Is there a gap in a qutrit chain with the moves 101 ↔ 210 and 121 ↔ 122?

Each site of an infinite chain has the states |0⟩, |1⟩, |2⟩, and H = Σhᵢ, where hᵢ acts on 3 consecutive sites as P₁ + P₂ + P₃, with orthogonal projectors on
P₁: |101⟩ + 2|210⟩
P₂: |121⟩ − 2|122⟩
P₃: |220⟩
Bound Δ, the infimum of the positive spectrum over all finite defects and domain walls between zero-energy states.

All bounds are rounded outwards (lower ones down, upper ones up). The percentage width comes from the printed bounds.

The moves conserve the count N(1) + N(2). Up to period 3, the repeating patterns on which no term acts are 0, 1, 2, 02, 001, 002 and 012.

Upper bounds. H maps a finite defect in such patterns only to other shapes and positions of it, and any positive level among these is at least Δ. A search of hundreds of defects for low levels gave these examples:
- …111 011 000…, …111 2101 000…, …111 221 000…, …111 211 000… and …111 2201 000… form a closed class, which stays in place. On it 5H = [[1,2,0,0,0], [2,6,2,0,−2], [0,2,8,−2,0], [0,0,−2,1,0], [0,−2,0,0,9]]. Here the lowest level is at most 0.01611, a root of 625x⁴ − 2500x³ + 2625x² − 290x + 4.
- …111 0221 000…, …111 02101 000…, …111 01011 000…, …111 210011 000… and …111 220011 000… form a closed class, which stays in place. On it 5H = [[4,2,0,0,0], [2,5,2,0,0], [0,2,2,2,0], [0,0,2,5,−2], [0,0,0,−2,9]]. Here the lowest level is at most 0.01597, a root of 625x⁴ − 2500x³ + 3025x² − 1050x + 16.
- …000 101211 000… belongs to a closed class of 11 shapes, which stays in place. Here the lowest level is at most 0.01308.

On 4 sites, h₁+h₂ splits the strings on which it acts into connected classes:
0101 0210 (and 7 more with this spectrum): [[1,2], [2,4]]/5, eigenvalues 0, 1
0220 (and 4 more with this spectrum): 1
1011 2101 2210: [[1,2,0], [2,5,2], [0,2,4]]/5, eigenvalues 0, 3/5, 7/5
1101 1210 1220: [[1,2,0], [2,5,−2], [0,−2,9]]/5, characteristic polynomial (x − 1)(25x² − 50x + 1), eigenvalues (5 − 2√6)/5, 1, (5 + 2√6)/5

On 5 sites, h₁+h₂+h₃ has these lowest classes:
01011 02101 02210 (and 2 more with this spectrum): [[1,2,0], [2,5,2], [0,2,4]]/5, eigenvalues 0, 3/5, 7/5
01101 01210 01220 (and 4 more with this spectrum): [[1,2,0], [2,5,−2], [0,−2,9]]/5, characteristic polynomial (x − 1)(25x² − 50x + 1), eigenvalues (5 − 2√6)/5, 1, (5 + 2√6)/5
10101 10210 21001: [[2,2,2], [2,4,0], [2,0,4]]/5, eigenvalues 0, 4/5, 6/5
10111 21011 22101 22210: [[1,2,0,0], [2,5,2,0], [0,2,5,2], [0,0,2,4]]/5, characteristic polynomial x(x − 1)(25x² − 50x + 17), eigenvalues 0, (5 − 2√2)/5, 1, (5 + 2√2)/5
10121 10122 21021 21022 (and 1 more with this spectrum): [[2,−2,2,0], [−2,5,0,2], [2,0,4,0], [0,2,0,4]]/5, characteristic polynomial x(x − 1)(5x² − 10x + 4), eigenvalues 0, (5 − √5)/5, 1, (5 + √5)/5
11011 12101 12110 12201 12210: [[1,2,0,0,0], [2,6,0,−2,2], [0,0,1,0,−2], [0,−2,0,9,0], [0,2,−2,0,8]]/5, characteristic polynomial (x − 1)(625x⁴ − 2500x³ + 2625x² − 290x + 4), eigenvalues 0.0161, 0.107, 1, 1.75, …
12120 12220: [[1,−2], [−2,9]]/5, characteristic polynomial 5x² − 10x + 1, eigenvalues (5 − 2√5)/5, (5 + 2√5)/5

Lower bounds. Let εₘ be the least nonzero level of m consecutive terms with open ends. Terms more than 2 apart commute, so their products are ≥ 0, and ‖h‖ ≤ 1. Squaring the block and adding its translates, as Knabe did, then gives Δ ≥ (mεₘ − 2²)/(m − 2), which no length below makes positive. More flexibly, a semidefinite program makes Σᵢⱼhᵢhⱼ/(m − |i − j|) − γΣhᵢ/m + Y⊗1 − 1⊗Y ≥ 0 on the block, where Y acts on the excited states of m − 1 terms, within each class of strings that they connect. Over all translates Y cancels and only distant products are missing, so H² ≥ γH and Δ ≥ γ.
m | largest matrix | εₘ ≥ | in the class of | unknowns in Y | γ | seconds
3 | 5 | 0.0161 | 11011 | 22 | fails (≈ −0.33) | 0.06
4 | 9 | 0.0161 | 011011 | 120 | fails (≈ −0.13) | 0.2
5 | 13 | 0.0130 | 1011011 | 562 | fails (≈ −0.00099) | 0.7
6 | 21 | 0.0130 | 01011011 | 2418 | 0.0107 | 19

What mattered at m = 6. Each version of that inequality is limited by a worst block state (uncertified), whose products at distance 0, 1, … add up to about the best γ, in units of its energy. With Y = 0 it has 13, 15, 25, 25, 12, 10% of its energy on successive terms (averaged over degenerate states), whereas Y forces equal shares.
version | % of its energy in the leading parts of h | products by distance | γ
Y = 0 | P₂: 50, P₃: 50 | 1.000, ≈0, −1.342, ≈0, ≈0, ≈0 | none
no products beyond distance 2 | P₂: 52, P₁: 46, P₃: 2 | 1.000, −0.168, −0.952 | none
full | P₂: 51, P₃: 37, P₁: 12 | 1.0000, −0.9213, −0.1095, 0.0402, 0.0013, 0.0001 | 0.0107

So 0.0107 ≤ Δ ≤ 0.01308, a width of 18% of the upper bound.